Stability against breakup of charges (−1, +1, +3, −1, −2) of masses (10, 2, 1, 1, 1) in a plane

Five point charges move in a continuous plane, with H = Σ pᵢ²/2mᵢ + Σᵢ<ⱼ qᵢqⱼ/rᵢⱼ and ħ = 1. Particles 1 to 5 have charges −1, +1, +3, −1, −2 and masses 10, 2, 1, 1, 1. E is the bottom of the spectrum, at zero total momentum. Labels such as 12 name groups of particles. Is there a bound state, and by how much?

All bounds are rounded outwards (lower ones down, upper ones up), with T rounded up. Percentages come from the printed numbers and, except the first trial function's, are rounded down.

By the HVZ theorem the continuum starts at the lowest breakup into two fragments. A trial energy proves binding only against lower bounds on those. A fragment with no attraction counts as 0, and a pair with attraction −g/r and ν = 1/mᵢ + 1/mⱼ has −2g²/ν. Triples are bounded below by a verified local energy (Barta) or by their pairs, and quadruples by a splitting into triples. Upper bounds come from Gaussians or from their own breakups. Rounded outwards:
12: g = 1, ν = 0.6, energy [−3.334, −3.333]
13: g = 3, ν = 1.1, energy [−16.364, −16.363]
24: g = 1, ν = 1.5, energy [−1.334, −1.333]
25: g = 2, ν = 1.5, energy [−5.334, −5.333]
34: g = 3, ν = 2, energy −9
35: g = 6, ν = 2, energy −36
123: [−16.389, −16.363], not shown to be below its pair 13
124: [−3.347, −3.333], not shown to be below its pair 12
125: [−5.344, −5.333], not shown to be below its pair 25
134: [−22.599, −22.520], at least 37% below its pair 13
135: [−42.318, −42.095], at least 16% below its pair 35
234: [−9.014, −9.000], not shown to be below its pair 34
235: [−36.056, −36.000], not shown to be below its pair 35
245: [−5.341, −5.333], not shown to be below its pair 25
345: [−38.027, −37.851], at least 5.1% below its pair 35
1234: [−22.786, −22.520]
1235: [−44.619, −42.251]
1245: [−5.347, −5.333]
1345: [−43.315, −42.099]
2345: [−38.882, −37.957]

The breakups are:
fragments | their charges | energy
135 + 24 | 0, 0 | [−43.652, −43.428]
1235 + 4 | +1, −1 | [−44.619, −42.251]
1345 + 2 | −1, +1 | [−43.315, −42.099]
345 + 12 | 0, 0 | [−41.361, −41.184]
124 + 35 | −1, +1 | [−39.347, −39.333]
2345 + 1 | +1, −1 | [−38.882, −37.957]
235 + 14 | +2, −2 | [−36.056, −36.000]
134 + 25 | +1, −1 | [−27.933, −27.853]
1234 + 5 | +2, −2 | [−22.786, −22.520]
245 + 13 | −2, +2 | [−21.705, −21.696]
123 + 45 | +3, −3 | [−16.389, −16.363]
125 + 34 | −2, +2 | [−14.344, −14.333]
234 + 15 | +3, −3 | [−9.014, −9.000]
1245 + 3 | −3, +3 | [−5.347, −5.333]
145 + 23 | −4, +4 | 0
The threshold is in [−44.619, −43.428]. If the lowest breakup has oppositely charged fragments, their 1/r tail binds them. So it's enough to get below the breakups whose fragments aren't oppositely charged, which lie at or above −43.652 (135 + 24).

A first trial function is exp(−Σ aᵢⱼrᵢⱼ²), with a₁₂ = 4.3, a₁₃ = 0.079, a₂₄ = 0.027, a₂₅ = 0.027, a₃₄ = 0.45, a₃₅ = 14 and the rest zero. Its kinetic energy is Σaν ≈ (4.3 × 0.6 + 0.079 × 1.1 + 0.027 × 1.5 + 0.027 × 1.5 + 0.45 × 2 + 14 × 2) ≈ 31.6. Each ⟨1/r⟩ is √(2π/Ω), where Ω is the pair's resistance in a network of conductances aᵢⱼ: Ω₁₂ = 0.2309, Ω₁₃ = 7.646, Ω₁₄ = 8.912, Ω₁₅ = 7.688, Ω₂₃ = 7.693, Ω₂₄ = 8.943, Ω₂₅ = 7.734, Ω₃₄ = 2.121, Ω₃₅ = 0.07132, Ω₄₅ = 2.191. The potential energy is −5.216 − 3 × 0.9065 + 0.8397 + 2 × 0.9040 + 3 × 0.9037 − 0.8382 − 2 × 0.9013 − 3 × 1.721 − 6 × 9.386 + 2 × 1.693 ≈ −63.3. The total, about −31.7, is 29% short of −44.619.

Sums of such Gaussians, with every aᵢⱼ locally optimized as a random search adds terms, under a growing cap on their widths, give in ball arithmetic the upper bounds U. Margins are relative, and rounded down.
Gaussians | U | margin below −44.619 | below −43.428 (no proof) | seconds
1 | −32.1 | −28.1% | −26.1% | 0.2
4 | −41.5 | −7.00% | −4.44% | 0.5
12 | −43.0 | −3.63% | −0.986% | 1.4
35 | −43.389 | −2.76% | −0.0899% | 3.0
100 | −43.975 | −1.45% | 1.25% | 7.6
300 | −44.055 | −1.27% | 1.44% | 31

U first passes −43.652 with 100 Gaussians, so the system is bound. But U doesn't get below −44.619, so no least binding energy is proved. A separate splitting of H into triples gives E ≥ −50.07, so the binding energy is at most 6.65.

In the last trial state (⟨1/r⟩ is rounded so as to raise the energy, and ⟨r⟩ is uncertified):
pairs | qᵢqⱼ | ⟨1/r⟩ | ⟨r⟩ | ⟨r⟩ of the pair alone
12 | −1 | 3.9195 | 0.516 | 0.300
13 | −3 | 8.8167 | 0.240 | 0.183
14 | +1 | 2.5162 | 0.681 | –
15 | +2 | 5.6967 | 0.286 | –
23 | +3 | 2.7696 | 0.582 | –
24 | −1 | 2.8376 | 0.660 | 0.750
25 | −2 | 3.1770 | 0.580 | 0.375
34 | −3 | 2.9311 | 0.683 | 0.333
35 | −6 | 11.150 | 0.183 | 0.167
45 | +2 | 2.4662 | 0.704 | –
Its potential energy is thus V ≤ −88.103, and its kinetic energy is found to be T ≤ 12.423/m₁ + 2.7322/m₂ + 23.194/m₃ + 1.5569/m₄ + 16.697/m₅. For other masses the same state, best dilated, gives E ≤ −V²/(4T). That proves binding if it's below each breakup whose fragments don't have opposite charges, since a 1/r tail binds any that do. For a fragment of three or more, lighter particles keep the lower bound, and ones f times as heavy at worst multiply it by f. For example:
change | T | E ≤ | those breakups ≥ | verdict
m₁ × 0.8 | 44.367 | −43.73 | −43.66 (135 + 24) | bound
m₁ × 1.25 | 43.808 | −44.29 | −54.24 (135 + 24) | undecided
m₂ × 0.8 | 44.398 | −43.70 | −43.55 (135 + 24) | bound
m₂ × 1.25 | 43.784 | −44.32 | −43.75 (135 + 24) | bound
m₃ × 0.8 | 49.855 | −38.92 | −43.66 (135 + 24) | undecided
m₃ × 1.25 | 39.418 | −49.22 | −54.24 (135 + 24) | undecided
m₄ × 0.8 | 44.446 | −43.66 | −43.47 (135 + 24) | bound
m₄ × 1.25 | 43.745 | −44.36 | −50.87 (12 + 345) | undecided
m₅ × 0.8 | 48.231 | −40.23 | −43.66 (135 + 24) | undecided
m₅ × 1.25 | 40.717 | −47.65 | −54.24 (135 + 24) | undecided